Weighted cluster bounds for the Hubbard model on a chain with four-rings, hexagons and four sites per cell at n = 1

Spin-½ electrons move on an infinite one-dimensional lattice with sites A, B, C and D in each cell. Each cell's bonds, with the far end's cell offset in brackets, are of three types:
  α: A–C, A–D
  β: B–C, D–B(1)
  γ: A–D(1), C–A(1)
Coordination numbers are 4 for A, 2 for B, and 3 for C and D.

  H = −Σ_bonds t T_ij + Σ_sites (U/2) q_i²,

with T_ij = Σ_σ (c†_iσ c_jσ + h.c.) and q_i = n_i − 1. Here t = 1 and U = 16. There is n = 1 electron per site, and e is the ground-state energy per site. How well do clusters of 2 to 7 sites, and stars, bound e from below?

Bounds are rounded outwards (lower ones down, upper ones up), and levels are rounded down unless marked “about”. Unless stated otherwise, gaps and percentages come from the printed numbers.

Single bonds. Sharing each site's terms equally among its bonds writes H as a sum of two-site operators h.
  α, 2 per cell (1 = A, 2 = C): h = −T_12 + 2 q_1² + (8/3) q_2². With N = 0 to 4 electrons the lowest levels are 14/3, 7/3 − (1/3)√10 ≥ 1.2792, 7/3 − (1/3)√85 ≥ −0.7399, 7/3 − (1/3)√10 ≥ 1.2792 and 14/3.
  β, 2 per cell (1 = B, 2 = C): h = −T_12 + 4 q_1² + (8/3) q_2². The levels are 20/3, 10/3 − (1/3)√13 ≥ 2.1314, 10/3 − (2/3)√34 ≥ −0.5540, 10/3 − (1/3)√13 ≥ 2.1314 and 20/3.
  γ, 2 per cell (1 = A, 2 = D): the same h as α.
The minima add, so e ≥ [2 × (−0.7399) + 2 × (−0.554) + 2 × (−0.7399)]/4 = −1.0169.

Stars. Give each site its own terms and half of each of its bonds. Its neighbours then enter through a single orbital 2, with hopping ½√(Σt²).
  A: Σt² = 4 × 1², so h = −T_12 + 8 q_1², with lowest levels 8, 4 − √17 ≥ −0.1232, 4 − 2√5 ≥ −0.4722, 4 − √17 ≥ −0.1232 and 8 for N = 0 to 4.
  B: Σt² = 2 × 1², so h = −√0.5 T_12 + 8 q_1², with lowest levels 8, 4 − 0.5√66 ≥ −0.0621, 4 − 3√2 ≥ −0.2427, 4 − 0.5√66 ≥ −0.0621 and 8 for N = 0 to 4.
  C and D: Σt² = 3 × 1², so h = −√0.75 T_12 + 8 q_1², with lowest levels 8, 4 − 0.5√67 ≥ −0.0927, 4 − √19 ≥ −0.3589, 4 − 0.5√67 ≥ −0.0927 and 8 for N = 0 to 4.
So e ≥ [−0.4722 − 0.2427 + 2 × (−0.3589)]/4 ≥ −0.3582.

Upper bounds come from trial states. Uncorrelated sites, filled at random so as to minimize just the on-site terms, have energy 0. A Hartree–Fock state (local spins up to 0.49, hardly any net spin) gives e ≤ −0.1854. Matrix-product states of bond dimension 16, 40 and 100 give e ≤ −0.2073, −0.2205 and −0.2258. A gap is the distance from a lower bound to −0.2258, relative to the energy 0.2258 gained over the uncorrelated sites.

Anderson's clusters. Averaging a ground state over the lattice's symmetries keeps its energy and gives equivalent terms equal means. The equivalent sites are C ~ D. So if a cluster operator h has the same total coefficient, for each type of term, as one cell of H, then 4e = ⟨h⟩, which is at least the lowest level λ of h over all sectors of particle number and Sᶻ. Particle–hole symmetry makes a chemical potential unnecessary. A cluster's means refer to the lowest state of h, or to a mixture if there are several. Several clusters (I, II, …) may share h, and then their λ add. In equal sharing, each of them counts once for every symmetric copy that it has per cell. The table gives the lower bound on e when each total is shared equally, and when the shares are optimized. Sites are named by position, so B1 is site B of cell 1.
row | sites | shape | bonds | largest sector | equal weights | optimized | gap | seconds
(a) | A0 B0 C0; A0 C0 D1 | path; path | 1α 1β; 1α 1γ | 9 | −0.7111 | −0.5569 | 147% | 0.1
(b) | A0 B0 C0; A0 D1 B2 | path; path | 1α 1β; 1β 1γ | 9 | −0.6591 | −0.6591 | 192% | <0.1
(c) | A0 D0 B1 D1 | path | 1α 1β 1γ | 36 | −0.5586 | −0.5535 | 145% | <0.1
(d) | A0 B0 C0 A1 | star | 1α 1β 1γ | 36 | −0.3762 | −0.3762 | 67% | <0.1
(e) | A0 B0 C0 A1 D1 | 4-ring, one dangling site | 2α 1β 2γ | 100 | −0.4110 | −0.3287 | 46% | 0.1
(f) | A0 A1 D1 B2 C2 | tree | 1α 2β 1γ | 100 | −0.5408 | −0.3574 | 58% | 0.1
(g) | A0 C0 D0 A1 B1 D1 | 4-ring, two dangling sites | 3α 1β 2γ | 400 | −0.5210 | −0.5037 | 123% | 0.3
(h) | A0 B0 C0 A1 D1 B2 | 4-ring, two dangling sites | 2α 2β 2γ | 400 | −0.3188 | −0.3188 | 41% | <0.1
(i) | A0 C0 D0 A1 B1 C1 D1 | 4-ring, two 6-rings | 4α 2β 2γ | 1225 | −0.3906 | −0.3748 | 66% | 0.8
(j) | A0 B0 C0 A1 D1 B2 C2 | 4-ring, three dangling sites | 2α 3β 2γ | 1225 | −0.3702 | −0.2967 | 31% | 1
With equal weights (e), (f), (g), (i) and (j) each lose to some smaller cluster. At equal size, optimized (j) beats (i) despite having fewer bonds.

Number the sites as listed, from 1. Row (a) has bonds α 13, β 23 in I and α 12, γ 13 in II. Its optimized weights round to
  h on I = −1.04 T_13 − 2 T_23 − 0.05 q_1² + 8 q_2² + 9.51 q_3².
  h on II = −0.96 T_12 − 2 T_13 + 8.05 q_1² − 0.04 q_2² + 6.53 q_3².
With 0, 1, 2, … electrons the lowest levels are about 17.46, 6.50, −1.039, −1.040, −1.039, 6.50, 17.46 on I; 14.54, 5.04, −1.186, −1.188, −1.186, 5.04, 14.54 on II. The proved minima give e ≥ [−1.0397 − 1.1878]/4 ≥ −0.5569.

Row (c) has bonds α 12, β 23, γ 14. Its optimized weights round to
  h = −2 T_12 − 2 T_23 − 2 T_14 + 8 q_1² + 8 q_3² + 9.74 q_2² + 6.26 q_4².
The levels are about 32.00, 20.03, 10.55, 3.37, −2.214, 3.37, 10.55, 20.03, 32.00. The proved minimum gives e ≥ −2.2139/4 ≥ −0.5535.

Row (e) has bonds α 13 45, β 23, γ 15 34. Its optimized weights round to
  h = −1.67 T_13 − 0.33 T_45 − 2 T_23 − 0.33 T_15 − 1.67 T_34 + 4 q_1² + 4 q_4² + 8 q_2² + 16.09 q_3² − 0.09 q_5².
The levels are about 32.00, 15.03, 6.72, 2.37, −1.319, −1.314, −1.319, 2.37, 6.72, 15.03, 32.00. The proved minimum gives e ≥ −1.3192/4 = −0.3298. A separate certificate, not shown, has less rounded coefficients, and its own minimum over all particle numbers gives −0.3287.

Row (j) has bonds α 13 45, β 23 56 67, γ 15 34. In its certificate, h is the sum over rows of the coefficient times the average of the operators.
operators | equal share | mean at equal shares (uncertified) | optimized coefficient, rounded
T_ij on α bonds, total −2:
  T_13 | 1/2 | 0.52 | −0.88
  T_45 | 1/2 | 0.53 | −1.12
T_ij on β bonds, total −2:
  T_23 | 1/3 | 0.27 | −0.49
  T_56 | 1/3 | 0.22 | −1.14
  T_67 | 1/3 | 0.53 | −0.37
T_ij on γ bonds, total −2:
  T_15 | 1/2 | 0.53 | −1.12
  T_34 | 1/2 | 0.52 | −0.88
q_i² on A, total 8:
  q_1² | 1/2 | 0.05 | 4
  q_4² | 1/2 | 0.05 | 4
q_i² on B, total 8:
  q_2² | 1/2 | 0.01 | 0
  q_6² | 1/2 | 0.03 | 8
q_i² on C and D, total 16:
  q_3² | 1/3 | 0.06 | 6.7
  q_5² | 1/3 | 0.06 | 9.34
  q_7² | 1/3 | 0.02 | −0.04
The levels are about 32.00, 21.67, 13.77, 6.68, 2.38, −1.166, −1.191, −1.187, −1.191, −1.166, 2.38, 6.68, 13.77, 21.67, 32.00. The proved minimum gives e ≥ −1.1907/4 ≥ −0.2977. A separate certificate with less rounded coefficients gives −0.2967. Equal weights let ⟨T_67⟩ exceed ⟨T_56⟩ by 0.31, and the optimum brings both to about 0.31.

Reweighting (j) gains 0.0735, or 51% of its gap at equal weights. By the unrounded bounds of separate runs, reweighting only q_i² gives 68% of that gain and only T_ij gives 11%.

The gap 0.0709 of (j) splits among the terms of H by the difference of their uncertified means:
term | coefficient per site | mean in the bound | in the best trial state | part of the gap
T_ij on α bonds | −0.5 | 0.4185 | 0.2855 | 0.0665
T_ij on β bonds | −0.5 | 0.3062 | 0.3313 | −0.0126
T_ij on γ bonds | −0.5 | 0.4186 | 0.2683 | 0.0752
q_i² on A | 2 | 0.0344 | 0.0336 | −0.0016
q_i² on B | 2 | 0.0174 | 0.0205 | 0.0062
q_i² on C and D | 4 | 0.0428 | 0.0271 | −0.0628

Result: −0.2967 ≤ e ≤ −0.2258, a gap of 31%. The lower bound comes from the separate certificate for row (j). The best mean-field energy found, −0.1854, is too high by 0.0404 to 0.1113.